Choosing N-representability conditions beyond P, Q and G: 7 electrons in 6 orbitals of Mn(CN)₄²⁻ with its Mn–C2, Mn–C4, Mn–C6 and Mn–C8 bonds stretched to 2.80 Å

Mn(CN)₄²⁻, tetrahedral at the metal, with its Mn–C2, Mn–C4, Mn–C6 and Mn–C8 bonds stretched from 1.99 to 2.80 Å. Bond lengths in Å: C2–N3 1.17. We keep 7 electrons in 6 localized ROHF/6-31G orbitals of the doublet, and freeze the other 72. Filled in the mean field: 1 = sp(C2), 2 = π(C2–N3), 3 = π′(C2–N3). Half filled: 4 = d(Mn). Empty: 5 = π*(C2–N3), 6 = π*′(C2–N3).

H = Σ h_pq E_pq + ½ Σ (pq|rs)(E_pq E_rs − δ_qr E_ps), where E_pq = a_p†a_q + b_p†b_q, and a and b annihilate up and down electrons. Our bounds are for this finite model, defined by these rounded integrals, with h_pq = h_qp, (pq|rs) = (qp|rs) = (rs|pq) and all others zero. All energies are in millihartree.
h11 = −2499, h22 = −2482, h33 = −2482, h44 = −1476, h55 = −2223, h66 = −2223, h14 = −13, h24 = 8, h25 = −83, h34 = −2, h36 = −83, h45 = −8, h46 = 3
(11|11) = 578, (11|22) = 369, (11|33) = 369, (11|44) = 234, (11|55) = 436, (11|66) = 436, (22|22) = 511, (22|33) = 469, (22|44) = 152, (22|55) = 513, (22|66) = 475, (33|33) = 511, (33|44) = 152, (33|55) = 475, (33|66) = 513, (44|44) = 870, (44|55) = 165, (44|66) = 165, (55|55) = 549, (55|66) = 506, (66|66) = 549
(12|12) = 27, (13|13) = 27, (14|14) = 1, (15|15) = 53, (16|16) = 53, (23|23) = 21, (25|25) = 153, (26|26) = 15, (35|35) = 15, (36|36) = 153, (56|56) = 22
(11|14) = 6, (11|24) = −1, (11|25) = 114, (11|36) = 114, (22|14) = 5, (22|24) = −4, (22|25) = −51, (22|34) = 1, (22|36) = −44, (22|45) = 3, (22|46) = −1, (33|14) = 5, (33|24) = −4, (33|25) = −44, (33|34) = 1, (33|36) = −51, (33|45) = 2, (33|46) = −1, (44|14) = −12, (44|24) = 5, (44|25) = 27, (44|34) = −1, (44|36) = 27, (44|45) = −8, (44|46) = 2, (55|14) = 6, (55|24) = −4, (55|25) = −12, (55|34) = 1, (55|36) = −13, (55|45) = 2, (55|46) = −1, (66|14) = 6, (66|24) = −3, (66|25) = −13, (66|34) = 1, (66|36) = −12, (66|45) = 2, (66|46) = −1
(12|14) = 1, (12|15) = 36, (12|24) = 1, (12|45) = 1, (13|16) = 36, (13|34) = 1, (13|46) = 1, (14|15) = 1, (14|25) = 2, (14|36) = 2, (15|24) = 1, (15|45) = 1, (16|34) = 1, (16|46) = 1, (23|26) = −3, (23|35) = −3, (23|56) = 19, (24|25) = 2, (24|36) = 1, (25|36) = 124, (25|45) = −2, (26|35) = 15, (36|45) = −2, (36|46) = 1

How cheaply can we bound the energy E of the lowest doublet to within 0.2? The variational 2-RDM (two-electron reduced density matrix) lower bound, or bootstrap, is a semidefinite program. Its unknowns are the one- and two-body moments (expectation values), and it minimizes ⟨H⟩ under conditions that the true state meets. The moments that it finds, the minimizer, need not be those of any state. They can be taken real, and averaged over spin rotations. For an open shell, averaging over rotations makes the program smaller but the bound weaker. We start with the sum rules ⟨N⟩ = 7, ⟨E_pq N⟩ = 7⟨E_pq⟩ and ⟨S²⟩ = ¾, and with ⟨O†O⟩ ≥ 0 for every O that removes two electrons (the P condition), adds two (Q) or moves one (G). At each step we try further conditions, going on to larger ones, up to a limit, if none gains much. We shortlist them by their results, and from that list keep the cheapest that meets the target, or else the cheapest that gains at least half as much as the best.

For orbital 1, say, α1 = a1†a1, β1 = b1†b1, α1′ = 1 − α1, n1 = E11, m1 = 2 − n1, q1 = n1 − 1, S1 is its spin, and z1, s1 and d1 project on zero, single and double occupation. A configuration lists the number of electrons in each orbital. The upper bound comes from a trial state, here the lowest doublet eigenvector, at −9132.877. Its main configurations, with their weights rounded down, are 222100 93.4%, 211111 2.4%, 202120 1.7%, 220102 1.7%, 200122 0.16%, 022120 0.16%. Numbers are computed in floating point unless they are called proved. Proved bounds are rounded outwards. Unproved energies and gains can be off by 1 in their last digit, as we round them so that they add up. Working uses the printed numbers, an expectation value given without working uses the unrounded moments, and a 0 may be a small number rounded.

Step 1. P, Q and G give −9137.313, which leaves a gap of 4.436. We show a few of the moments, rounded, in units of 10⁻⁵. We mostly pick ones that differ a lot from the trial state's, or that a test below depends on.
moment | meaning | trial state | minimizer
s4 | d(Mn) singly occupied | 99995 | 99685
z1 | sp(C2) empty | 352 | 659
m1q4 | holes in sp(C2) times excess electrons in d(Mn) | 1 | 875
S3·S4 | spin correlation of π′(C2–N3) and d(Mn) | 0 | 1222
S4·S5 | spin correlation of d(Mn) and π*(C2–N3) | 0 | −2222
E63² | a pair from π′(C2–N3) to π*′(C2–N3) | −26754 | −28111
E52E63 | electrons from π(C2–N3) to π*(C2–N3) and from π′(C2–N3) to π*′(C2–N3) | −29661 | −32133
Against the trial state, the minimizer changes the terms of H that move no electrons by +7.12. Among the others, it saves most on moving two electrons from π(C2–N3) and π′(C2–N3) to π*(C2–N3) and π*′(C2–N3) (−6.54), then a pair from π′(C2–N3) to π*′(C2–N3) (−2.08), then a pair from π(C2–N3) to π*(C2–N3) (−2.07).

To find the numbered tests, we scan thousands of simple inequalities at the minimizer, and pick a few that it breaks, favouring short ones with a large estimated gain. For contrast, we sometimes add one that it meets.

(1) X = m1 − 2 q4 takes integer values, so X² ≥ X.
⟨X⟩ = ⟨m1 − 2 q4⟩ = 1326 − 2(313) = 700
⟨X²⟩ = ⟨4 + m1 + 2 z1 − 4 s4 − 4 m1q4⟩ = 400000 + 1326 + 2(659) − 4(99685) − 4(875) = 404
⟨½X(X − 1)⟩ = ½(404) − ½(700) = −148, which is impossible. The trial state gives 363. Mixing in 148/511 ≈ 29% of the trial state would repair it, so alone it can close at most that much of the gap.

(2) X = α4 + β4 − α1′ takes integer values, so X(X − 1) ≥ 0.
⟨½X(X − 1)⟩ = ⟨α1′ − α1′α4 − α1′β4 + α4β4⟩ = 663 − 594 − 507 + 314 = −124, which is impossible. The trial state gives 3.2.

Erdahl's T1 condition is ⟨O†O + OO†⟩ ≥ 0 for any sum O of products of three annihilators. The three-body terms cancel. T2 is like T1, but for products of a creator followed by two annihilators. T2′ extends T2 by letting each of its two squares add its own single annihilators, on any of the same orbitals, to O. Braces limit O to some orbitals. Three sets in braces give the orbitals for each of O's three factors. Doublet or quartet limits O to that spin. We can ask that a few orbitals have a positive reduced density matrix, with only the electron numbers and spins that the other orbitals can complete. Its higher moments are new unknowns, shared with any other condition on those orbitals.
A condition's cost is its number of Lagrange multipliers: one for an equation or inequality, and r(r + 1)/2 for each spin block with r rows, which makes 2034 for P, Q and G. Its least eigenvalue is that of its matrix at the current minimizer, in the moments' units, with a row for each distinct product of operators. Its gain is the rise in the bound when we add it and solve again. A density matrix has a row for each allowed state. Higher moments are chosen to make the least eigenvalue as large as possible, even where kept conditions share them.
To search for good orbitals for a type of condition, we estimate the gains of many choices, solve with up to three of the most promising, and list the best. Other candidates may just take the orbitals of a numbered test. In all we solve with 16 conditions, and list 9.
condition | cost | least eigenvalue | gain
(2) alone | 1 | – | 0.141
(1) alone | 1 | – | 0.044
density matrix of {1,4} | 15 | −31 | 0.145
density matrix of {1,3,6} | 104 | −32 | 0.412
T1 on {2,3}{5,6}{2,3,5} | 115 | −297 | 0.383
T2′ on {1,2}†{6}{1,2} | 115 | −410 | 0.129
density matrices of {1,2,5}, {1,3,5}, {1,3,6} and {1,4,6} | 416 | −37 | 1.087
quartet T2 on {1,2,3,6}†{1,3,5,6}{2,3,5,6} | 820 | −572 | 1.317
T1 on {1,2,3,5,6} | 875 | −599 | 1.681
We keep the density matrices of {1,2,5}, {1,3,5}, {1,3,6} and {1,4,6}, and the gap falls to 3.349.

Step 2. The unit is now 10⁻⁴.
moment | meaning | trial state | minimizer
d5 | π*(C2–N3) doubly occupied | 214 | 242
S3·S4 | spin correlation of π′(C2–N3) and d(Mn) | 0 | 151
S4·S5 | spin correlation of d(Mn) and π*(C2–N3) | 0 | −334
S4·S6 | spin correlation of d(Mn) and π*′(C2–N3) | 0 | 63
E52E63 | electrons from π(C2–N3) to π*(C2–N3) and from π′(C2–N3) to π*′(C2–N3) | −2966 | −3196

(3) W = 2 S2·S5 + S4·S5 vanishes unless π*(C2–N3) has an unpaired electron. If only orbital 2 has one too, W ≥ −3/2, and if only 4 has, W ≥ −¾. If both have, W is ¾ in the quartet and −¾ ± ½√3 in the doublets. So, rounding down, W ≥ −(13/8) s5.
⟨(13/8) s5 + 2 S2·S5 + S4·S5⟩ = (13/8)(252) + 2(−174) + (−334) = −272.5, which is impossible. The trial state gives 81. So alone it can close at most 272.5/353.5 ≈ 77% of the gap.

(4) X = α3′ + α4 + β6 − β3′ − α6 takes integer values, so X(X − 1) ≥ 0.
⟨½X(X − 1)⟩ = ⟨β3′ + α6 − α3′β3′ + α3′α4 − β3′α4 − α3′α6 + β3′α6 + α3′β6 − β3′β6 − α4α6 + α4β6 − α6β6⟩ = 349 + 369 − 223 + 124 − 225 − 340 + 224 + 224 − 340 − 208 + 166 − 240 = −120, which is impossible. The trial state gives 33.

(5) Let F be the part of H on d(Mn) and π*(C2–N3), with the mean field of electrons outside (2 in orbital 1, 2 in orbital 2, 2 in orbital 3), which makes h44 = −401, h55 = 404 and h45 = −1.
Diagonalizing it for each number of electrons and spin that can occur there, and rounding down to eighths, shows that F is at least: (0, 0) 0, (1, ½) −401.125, (2, 0) 66.375, (2, 1) 168, (3, ½) 801.875, (4, 0) 2085.
With X = n4 + n5 − 1 and T = S4 + S5, it follows that F ≥ L = −211 + 33 X + 244 X² − 254 T². This is a subsystem constraint.
As plain numbers, the minimizer has ⟨F⟩ = −344.64, ⟨X⟩ = 0.075, ⟨X²⟩ = 0.1318 and ⟨T²⟩ = 0.701, so ⟨F − L⟩ = −344.64 + 211 − 33(0.075) − 244(0.1318) + 254(0.701) ≈ 9.78, so it holds. The trial state gives 26.16.

We solve with 12 conditions, and list 7.
condition | cost | least eigenvalue | gain
(3) alone | 1 | – | 0.039
(4) for every choice of orbitals | 60 | – | 0.023
(3) for every choice of orbitals | 120 | – | 0.136
T2′ on {3}†{2,3}{5,6} | 146 | −15 | 0.251
density matrices of {2,3,5}, {2,3,6}, {2,4,5} and {3,5,6} | 416 | −8.9 | 0.563
density matrix of {2,3,5,6} | 846 | −1.1 | 2.512
T1 on {1,2,3,5,6} | 875 | −31 | 0.784
We keep the density matrix of {2,3,5,6}, and the gap falls to 0.837.

Step 3.
moment | meaning | trial state | minimizer
z3 | π′(C2–N3) empty | 197 | 199
S3·S4 | spin correlation of π′(C2–N3) and d(Mn) | 0 | 131
S4·S5 | spin correlation of d(Mn) and π*(C2–N3) | 0 | −318
E61² | a pair from sp(C2) to π*′(C2–N3) | −798 | −839
E52E63 | electrons from π(C2–N3) to π*(C2–N3) and from π′(C2–N3) to π*′(C2–N3) | −2966 | −3019

(6) The spin of d(Mn) can couple to π′(C2–N3) only while that holds one electron, and S3·S4 is −¾ in a singlet and ¼ in a triplet. So S3·S4 ≤ ¼ s3.
⟨¼ s3 − S3·S4⟩ = ¼(254) − 131 = −67.5, which is impossible. The trial state gives 61.

(7) Let T = S4 + S5 + S6, the spin of d(Mn), π*(C2–N3) and π*′(C2–N3), and X = s4 − s5 − s6. If just 4 is singly occupied, X = 1 and a spin is left over, so T² ≥ ¾. Otherwise X ≤ 0. So T² ≥ ¾X.
⟨T² − ¾X⟩ = ⟨(3/2) s5 + (3/2) s6 + 2 S4·S5 + 2 S4·S6 + 2 S5·S6⟩ = (3/2)(256) + (3/2)(257) + 2(−318) + 2(64) + 2(−78) = 105.5, so it holds. The trial state gives 584.

We solve with 19 conditions, and list 9.
condition | cost | least eigenvalue | gain
(6) for every choice of orbitals | 30 | – | 0.017
T2 on {3,6}†{4}{3,4,6} | 65 | −121 | 0.050
T1 on {3,4,5,6} | 220 | −125 | 0.075
T1 on {2,6}{3,4}{2,4,5} | 246 | −123 | 0.098
T2′ on {2,5}†{4,6}{3,4,5,6} | 650 | −97 | 0.091
T1 on {2,3,4,5,6} | 875 | −130 | 0.200
T2′ on {2,3,4,5,6}†{3,4,6}{3,4,6} | 1660 | −136 | 0.146
density matrices of {1,3,4,6} and {2,3,4,6} | 1692 | −3.9 | 0.255
T2 on {2,3,4,5,6}†{4,6}{2,3,4} | 1865 | −143 | 0.166
We keep T1 on {2,3,4,5,6}, and the gap falls to 0.637.

Step 4. The unit is now 10⁻⁵.
moment | meaning | trial state | minimizer
z1 | sp(C2) empty | 352 | 390
S2·S4 | spin correlation of π(C2–N3) and d(Mn) | 0 | 338
S4·S5 | spin correlation of d(Mn) and π*(C2–N3) | 0 | −457
E31E64 | electrons from sp(C2) to π′(C2–N3) and from d(Mn) to π*′(C2–N3) | −15 | −491
E52E63 | electrons from π(C2–N3) to π*(C2–N3) and from π′(C2–N3) to π*′(C2–N3) | −29661 | −29964
Against the trial state, the minimizer changes the terms of H that move no electrons by +1.30. Among the others, it saves most on moving two electrons from π(C2–N3) and π′(C2–N3) to π*(C2–N3) and π*′(C2–N3) (−0.80).

(8) This tests the amplitude for moving two electrons from π′(C2–N3) and d(Mn) to sp(C2) and π*′(C2–N3) with the T2 operators u = b1†a1a6, v = b1†a3a4 and w = b3†a1a4, writing (u,v) for ⟨u†v + vu†⟩.
(u,u) = ⟨α1β1′α6 + α1′β1α6′⟩ = ⟨α1′ − α1′β1′ − α1′α6 + β1′α6⟩ = 395 − 390 − 233 + 233 = 5
(v,v) = ⟨β1′α3α4 + β1α3′α4′⟩ = ⟨α3′ − β1′α3′ + β1′α4 − α3′α4⟩ = 3238 − 49 + 228 − 1617 = 1800
(w,w) = ⟨α1β3′α4 + α1′β3α4′⟩ = ⟨α1′ − α1′β3′ − α1′α4 + β3′α4⟩ = 395 − 49 − 232 + 1697 = 1811
(u,v) = ⟨a1†a6†a4a3⟩ = −216
(u,w) = ⟨−a6†b3†b1a4⟩ = 207
(v,w) = ⟨−a3†b3†b1a1⟩ = −626
For O = 16u + v − w, (O,O) = 256(5) + 1800 + 1811 + 32(−216) − 32(207) − 2(−626) = −7393, which is impossible. The trial state gives 4195.

Three-positivity is ⟨O†O⟩ ≥ 0 for every O with terms of degree one and three, with the three-body moments as new unknowns.
We solve with 11 conditions, and list 6.
condition | cost | least eigenvalue | gain
T2 on {1,3}†{1,3}{4,6} | 172 | −42 | 0.009
density matrix of {1,3,4,6} | 846 | −4.6 | 0.074
density matrix of {2,3,4,5} | 846 | −3.7 | 0.218
three-positivity on {2,4,5} | 1094 | −35 | 0.038
density matrices of {1,3,4,6} and {2,3,4,6} | 1692 | −4.6 | 0.142
T2′ on {2,3,5,6}†{4,5}{1,4,6} | 1806 | −80 | 0.069
We keep the density matrix of {2,3,4,5}, and the gap falls to 0.419.

Step 5.
moment | meaning | trial state | minimizer
s4 | d(Mn) singly occupied | 99995 | 99922
z1 | sp(C2) empty | 352 | 377
S3·S4 | spin correlation of π′(C2–N3) and d(Mn) | 0 | 46
E52E63 | electrons from π(C2–N3) to π*(C2–N3) and from π′(C2–N3) to π*′(C2–N3) | −29661 | −29856
E63E14 | electrons from π′(C2–N3) to π*′(C2–N3) and from d(Mn) to sp(C2) | 51 | 758

(9) This tests the amplitude for moving two electrons from π′(C2–N3) and d(Mn) to sp(C2) and π*′(C2–N3) with the T2 operators u = b1†a1b3 and v = b4†a1b6.
(u,u) = ⟨α1β1′β3 + α1′β1β3′⟩ = ⟨β1′ − α1′β1′ + α1′β3′ − β1′β3′⟩ = 382 − 377 + 27 − 27 = 5
(v,v) = ⟨α1β4′β6 + α1′β4β6′⟩ = ⟨β6 + α1′β4 − α1′β6 − β4β6⟩ = 3391 + 211 − 207 − 1706 = 1689
(u,v) = ⟨b1†b6†b4b3⟩ = −225
For O = 11u + v, (O,O) = 121(5) + 1689 + 22(−225) = −2656, which is impossible. The trial state gives 1373.

We solve with 21 conditions, and list 12. From a long list like this one we also drop some at random, but never the best of all.
condition | cost | least eigenvalue | gain
density matrix of {3,4,5,6} | 846 | −2.3 | 0.094
density matrix of {1,3,4,6} | 846 | −3.1 | 0.062
T1 on {1,2,3,5,6} | 875 | −26 | 0.052
density matrices of {1,3,4,6} and {2,3,4,6} | 1692 | −3.1 | 0.087
T2′ on {1,3,4,6}†{1,4}{2,4,5} | 1806 | −48 | 0.032
quartet T2 on {1,3,4,5}†{1,3,4,5,6}{2,3,4,5,6} | 1830 | −45 | 0.024
T2 on {1,3,4,6} | 2380 | −71 | 0.023
all of T1 | 2695 | −72 | 0.110
three-positivity on {3,4,5,6} | 5732 | −32 | 0.054
T2′ on {2,3,5,6}†{2,3,4,5}{3,4,5,6} | 6073 | −148 | 0.064
all of T2 | 27531 | −228 | 0.359
all of T2′ | 30201 | −394 | 0.372
We keep all of T2, and the gap falls to 0.060.

These five additions cost 30514, and meet the target. Leaving out each addition in turn would lose 0.000, 0.818, 0.000, 0.024 and 0.359. So T1 on {2,3,4,5,6}, the costliest that the target can spare, could now be dropped, which would save 875 and leave a gap of 0.060. For comparison, P, Q and G would leave 2.502 with all of T1 at a cost of 2695, or 0.856 with all of T2′ at a cost of 30201.

For the member of the multiplet with Sz = S, which S₊ annihilates, instead of the average over rotations, P, Q and G alone would cost 5772 and leave an energy gap of 4.009.

For the conditions that we kept, the Lagrange multipliers write H as a constant plus terms with nonnegative expectation values (a sum-of-squares certificate, too long to print). Rounding them and the trial state, checking in exact arithmetic and rounding the result outwards proves −9132.938 ≤ E ≤ −9132.877.
Evaluating the certificate in the trial state shows where the remaining gap is, rounded so as to add up: 0.003 in Q, 0.009 in the density matrix of {2,3,5,6}, 0.004 in the density matrix of {2,3,4,5} and 0.044 in all of T2. The other conditions have under 0.001 each.